A one-dimensional cluster ABCD with contact forces

The real line holds one particle A of mass 1, one particle B of mass 4, one particle C of mass 3 and a fixed centre D. H = Σpᵢ²/2mᵢ + Σgᵢⱼδ(xᵢ − xⱼ) over six pairs (ħ = 1), where g(AB) = 0, g(AC) = −1, g(AD) = −1, g(BC) = 1, g(BD) = −1 and g(CD) = −2. Is ABCD stable, and where is the bottom E of its spectrum?

Decimal bounds, including those on the margin of stability, are rounded outwards (lower ones down, upper ones up). Percentages come from the printed bounds.

A pair of reduced mass μ has the cusp exp(−κ|x|), with κ = −μg: κ(AB) = 0 × 4/5 = 0, κ(AC) = 1 × 3/4 = 3/4, κ(AD) = 1 × 1 = 1, κ(BC) = −1 × 12/7 = −12/7, κ(BD) = 1 × 4 = 4 and κ(CD) = 2 × 3 = 6. So AC is bound at −½ × 3/4 × 1 = −3/8, AD is bound at −½ × 1 × 1 = −1/2, BD is bound at −½ × 4 × 1 = −2 and CD is bound at −½ × 6 × 2 = −6.

Share each particle's kinetic energy equally among its attractive pairs (two for A, one for B, two for C), which then have reduced masses μ(AC) = 3/2, μ(AD) = 2, μ(BD) = 4 and μ(CD) = 6. Dropping the BC repulsion leaves E ≥ −Σμg²/2 = −63/4 = −15.7500.

Barta: E is at least the least Hψ/ψ of any positive ψ. The product ψ of the six cusps cancels every δ, and decays in each gap at the rate a = Σκ of the pairs spanning it. With vᵢ = −∂ᵢ ln ψ/mᵢ, the twelve orderings up to reflection have
ordering | a | v | Hψ/ψ = −Σ½mv² | probability
ABCD | 7/4, 113/28, 11 | −7/4, −4/7, −65/28, 0 | −575/56 | 0.0683
ABDC | 7/4, 113/28, 141/28 | −7/4, −4/7, 0, 47/28 | −359/56 | 0.1491
ACBD | 7/4, 37/7, 11 | −7/4, −33/28, −10/7, 0 | −431/56 | 0.0521
ACDB | 7/4, 37/7, 16/7 | −7/4, −33/28, 0, 4/7 | −239/56 | 0.2509
ADBC | 7/4, 43/4, 141/28 | −7/4, 0, 10/7, 47/28 | −551/56 | 0.0560
ADCB | 7/4, 43/4, 16/7 | −7/4, 0, 79/28, 4/7 | −113/8 | 0.1233
BACD | 16/7, 113/28, 11 | −4/7, −7/4, −65/28, 0 | −575/56 | 0.0523
BADC | 16/7, 113/28, 141/28 | −4/7, −7/4, 0, 47/28 | −359/56 | 0.1142
BCAD | 16/7, 43/4, 11 | −4/7, −79/28, −1/4, 0 | −101/8 | 0.0196
BDAC | 16/7, 37/7, 141/28 | −4/7, 0, 1/4, 47/28 | −275/56 | 0.0872
CABD | 141/28, 37/7, 11 | −47/28, −1/4, −10/7, 0 | −467/56 | 0.0181
CBAD | 141/28, 43/4, 11 | −47/28, −10/7, −1/4, 0 | −467/56 | 0.0089
The least value, in ADCB, proves E ≥ −113/8 = −14.1250. The probabilities go as 1/Πa, and averaging with their unrounded values gives E ≤ −7.5919.

The v need not be a gradient. Squaring ∂ᵢ + mᵢvᵢ proves E ≥ −max Σ½mv² whenever the separation speeds of two neighbours, before and after their exchange, add up to at least −2g: 0 for AB, 2 for AC, 2 for AD, −2 for BC, 2 for BD and 4 for CD. The centre D keeps v = 0. The optimum rounds to this, with v reversed and negated in mirror images.
ordering | v | Σ½mv²
ABCD | −1.87, −0.24, −2.03, 0 | 8.045
ABDC | −1.81, −0.56, 0, 1.97 | 8.0866
ACBD | −1.82, −1.23, −1.44, 0 | 8.07275
ACDB | −2.05, −1.89, 0, 0.56 | 8.0866
ADBC | −1.62, 0, 1.44, 1.32 | 8.073
ADCB | −1.59, 0, 2.11, 0.23 | 8.048
BACD | −0.42, −2.05, −1.94, 0 | 8.09945
BADC | −0.4, −1.65, 0, 2.06 | 8.04665
BCAD | −0.21, −2.3, −0.41, 0 | 8.10725
BDAC | −0.63, 0, 0.35, 2.19 | 8.0492
CABD | −1.69, −0.28, −1.37, 0 | 8.07715
CBAD | −1.56, −1.47, −0.38, 0 | 8.0444
In ADCB, for instance, AD has 1.59 + 0.41 = 2 with DACB, DC has 2.11 + 1.89 = 4 with ACDB and CB has −1.88 − 0.12 = −2 with ADBC. Hence E ≥ −8.10725.

For an upper bound, let the rate in a gap depend freely on the two groups that it separates: a = 1.8 for A–BCD, 1.9 for B–ACD, 5.8 for C–ABD, 10 for D–ABC, 3.6 for AB–CD, 6.5 for AC–BD and 9.2 for AD–BC.
ordering | probability, rounded to sum to 1 | v | Σ½mv² | contacts Σga
ABCD | 0.0765 | −1.8, −0.45, −32/15, 0 | 8.852 | 3.6 − 20 = −16.4
ABDC | 0.1319 | −1.8, −0.45, 0, 29/15 | 7.632 | −3.6 − 11.6 = −15.2
ACBD | 0.0424 | −1.8, −47/30, −0.875, 0 | 6.833 | −1.8 + 6.5 − 10 = −5.3
ACDB | 0.2229 | −1.8, −47/30, 0, 0.475 | 5.753 | −1.8 − 13 − 1.9 = −16.7
ADBC | 0.0516 | −1.8, 0, 0.85, 29/15 | 8.672 | −1.8 − 9.2 + 5.8 = −5.2
ADCB | 0.1575 | −1.8, 0, 73/30, 0.475 | 10.95 | −1.8 − 18.4 + 1.9 = −18.3
BACD | 0.0724 | −0.475, −1.7, −32/15, 0 | 8.723 | −3.6 − 20 = −23.6
BADC | 0.1249 | −0.475, −1.7, 0, 29/15 | 7.503 | −3.6 − 11.6 = −15.2
BCAD | 0.0283 | −0.475, −73/30, −0.8, 0 | 9.653 | 1.9 − 9.2 − 10 = −17.3
BDAC | 0.0692 | −0.475, 0, 0.7, 29/15 | 6.303 | −1.9 − 6.5 − 5.8 = −14.2
CABD | 0.0131 | −29/15, −0.7, −0.875, 0 | 7.383 | −5.8 − 10 = −15.8
CBAD | 0.0093 | −29/15, −0.85, −0.8, 0 | 7.372 | 5.8 − 10 = −4.2
The unrounded entries give E ≤ −7.8120, and sums of 3, 8 and 24 such functions give −7.8567, −7.8991 and −7.9288 (1.1 s).

Against E ≤ −7.9288, relative gaps are 99% for shared kinetic energy, 78% for Barta and 1.8% for the unrounded v, whose bound is −8.0686 (30 ms). Dropping the BC repulsion lowers that to −9.716. Uncertified, the optimum's multipliers (and the trial state) give probability 0.192 (0.210) to ACDB, 0.204 (0.179) to ADCB and 0.128 (0.125) to BADC, the trial state's three likeliest orderings, while ⟨δ⟩ is 0.83 (0.85) for AB, 1.54 (1.50) for AC, 1.63 (1.64) for AD, 0.86 (1.07) for BC, 2.08 (2.06) for BD and 5.87 (5.87) for CD.

The same bound on the fragments gives thresholds of at least −7.7180 for B + ACD, at least −6.3837 for A + BCD, −6 for AB + CD, −5/2 for C + ABD, −19/8 for AC + BD, −1/2 for AD + BC and at least −0.3750 for D + ABC. So ABCD is stable, by at least 0.2108, or about 2.7% of |E|.